Bottom of the lowest band, from local energies, in a rhombohedral lattice with space group R3̄

A particle in the infinite continuum has H = −∇² + V, where

V = C₁ + C₂
C₁ = cos(x + z) + cos(y − z) + cos(x − y − z)
C₂ = cos(2x − y + 3z) + cos(x − 2y − 3z) + cos(x + y − 3z)

The coordinates are the phases bᵢ·r of the conventional cell's reciprocal basis, so ∇² = ∂x² + ∂x∂y + ∂y² + 0.1∂z², with energies in units of ħ²b₁²/2m. Reciprocal vectors G = (h, j, l) have integer entries with j + l − h divisible by 3, and |G|² = h² + hj + j² + 0.1l². Bound the least energy E₀, which is measured from V's mean.

Bounds are rounded outwards (lower ones down, upper ones up). Percentages come from the printed numbers.

Term by term, V ≥ v = −(1×3 + 1×3) = −6. To improve on E₀ ≥ −6, write H = (∇ + ∇S)†·(∇ + ∇S) + ε, with S real and periodic. Here ε = V + ∇²S − |∇S|² is the local energy of exp(−S). The first term is nonnegative and annihilates exp(−S), so min ε ≤ E₀ ≤ max ε (Barta).

Build S from C₁ and C₂. Each symmetrized wave C below has −∇²C = tC, so its coefficient in ∇Cᵢ·∇Cⱼ is that in CᵢCⱼ times (tᵢ + tⱼ − t)/2.

wave | t | size at most
C₁ | 1.1 | 3
C₂ | 3.9 | 3
C₃ = cos(x − 2z) + cos(y + 2z) + cos(x − y + 2z) | 1.4 | 3
C₄ = cos(x + 4z) + cos(y − 4z) + cos(x − y − 4z) | 2.6 | 3
C₅ = cos(2x − y) + cos(x − 2y) + cos(x + y) | 3 | 3
C₆ = cos(2x + 2z) + cos(2y − 2z) + cos(2x − 2y − 2z) | 4.4 | 3
C₇ = cos(2x − 4z) + cos(2y + 4z) + cos(2x − 2y + 4z) | 5.6 | 3
C₈ = cos(2x − y − 6z) + cos(x − 2y + 6z) + cos(x + y + 6z) | 6.6 | 3
C₉ = cos(3x − 2y + 2z) + cos(2x + y − 2z) + cos(x − 3y − 2z) | 7.4 | 3
C₁₀ = cos(3x − y + 4z) + cos(2x − 3y − 4z) + cos(x + 2y − 4z) | 8.6 | 3
C₁₁ = cos 3x + cos 3y + cos(3x − 3y) | 9 | 3
C₁₂ = cos(4x − 2y + 6z) + cos(2x − 4y − 6z) + cos(2x + 2y − 6z) | 15.6 | 3

C₁² = 3/2 + C₃ + C₅ + (1/2) C₆, so |∇C₁|² = 33/20 + (2/5) C₃ − (2/5) C₅ − (11/20) C₆
C₁C₂ = (1/2) C₃ + (1/2) C₄ + (1/2) C₆ + (1/2) C₇ + (1/2) C₉ + (1/2) C₁₀, so ∇C₁·∇C₂ = (9/10) C₃ + (3/5) C₄ + (3/20) C₆ − (3/20) C₇ − (3/5) C₉ − (9/10) C₁₀
C₂² = 3/2 + C₈ + C₁₁ + (1/2) C₁₂, so |∇C₂|² = 117/20 + (3/5) C₈ − (3/5) C₁₁ − (39/20) C₁₂

For S = s₁C₁ + s₂C₂, ε has mean −1.65 s₁² − 5.85 s₂², and its terms include C₁ times 1 − 1.1 s₁ and C₂ times 1 − 3.9 s₂.

The coefficients 10/11 and 10/39 would make ∇²S cancel V. Tuned for a term-by-term estimate, S = 0.25 C₂ gives
ε = −0.365625 + C₁ + 0.025 C₂ − 0.0375 C₈ + 0.0375 C₁₁ + 0.121875 C₁₂.
The waves add up to at most 3.666 in size, so E₀ ≥ −4.04.

Tuned for the true minimum, S = 0.62 C₁ + 0.12 C₂ gives
ε = −0.7185 + 0.318 C₁ + 0.532 C₂ − 0.28768 C₃ − 0.08928 C₄ + 0.15376 C₅ + 0.1891 C₆ + 0.02232 C₇ − 0.00864 C₈ + 0.08928 C₉ + 0.13392 C₁₀ + 0.00864 C₁₁ + 0.02808 C₁₂.
Subdivision proves −2.79 ≤ ε ≤ 2.6 everywhere.

Since min ε is concave in S, it can be maximized numerically, and then proved by subdivision. The listed waves join S in order of their terms' sizes in the last ε above. The shortfall is measured from the upper end of −2.0248 ≤ E₀ ≤ −2.0247, which Ritz's method and a Schur complement give in 483 fully symmetric functions (the ground state is positive, so it has that symmetry).

waves in S | rounded coefficients of C₁, C₂ | E₀ ≥ | relative shortfall | time
C₁ and C₂ | 0.62, 0.12 | −2.79 | 38% | 0.1 s
+ C₃, C₆ | 0.56, 0.14 | −2.48 | 22% | 1.9 s
+ C₄, C₅, C₁₀ | 0.64, 0.11 | −2.26 | 12% | 5.0 s
+ C₇, C₈, C₉, C₁₁, C₁₂ | 0.55, 0.13 | −2.15 | 6.2% | 0.9 s
+ 12 more from the previous row's ε | 0.73, 0.15 | −2.057 | 1.6% | 1.4 s

Second-order perturbation theory gives −1²×(3/2)/1.1 − 1²×(3/2)/3.9 ≈ −1.748, which is provably too high, by about 14% of |E₀|.

Scale V by λ, and compare the first row's bound and relative shortfall with those of the Schur complement on the 10 functions of least t, which lowers λV among the rest to a floor proved afresh for each λ. Barta's bounds use the unrounded coefficients.

λ | E₀ at most | floor of λV | rounded coefficients in S | Barta | Schur
0.25 | −0.1143 | −1.5 | 0.21, 0.054 | −0.303 (165%) | −0.1155 (1.0%)
1 | −2.0247 | −6 | 0.62, 0.12 | −2.79 (38%) | −3.05 (51%)
4 | −15.2 | −24 | 0.65, 0.48 | −16.7 (9.9%) | −23.3 (53%)

Barta's bound is the higher only at λ = 1 and 4.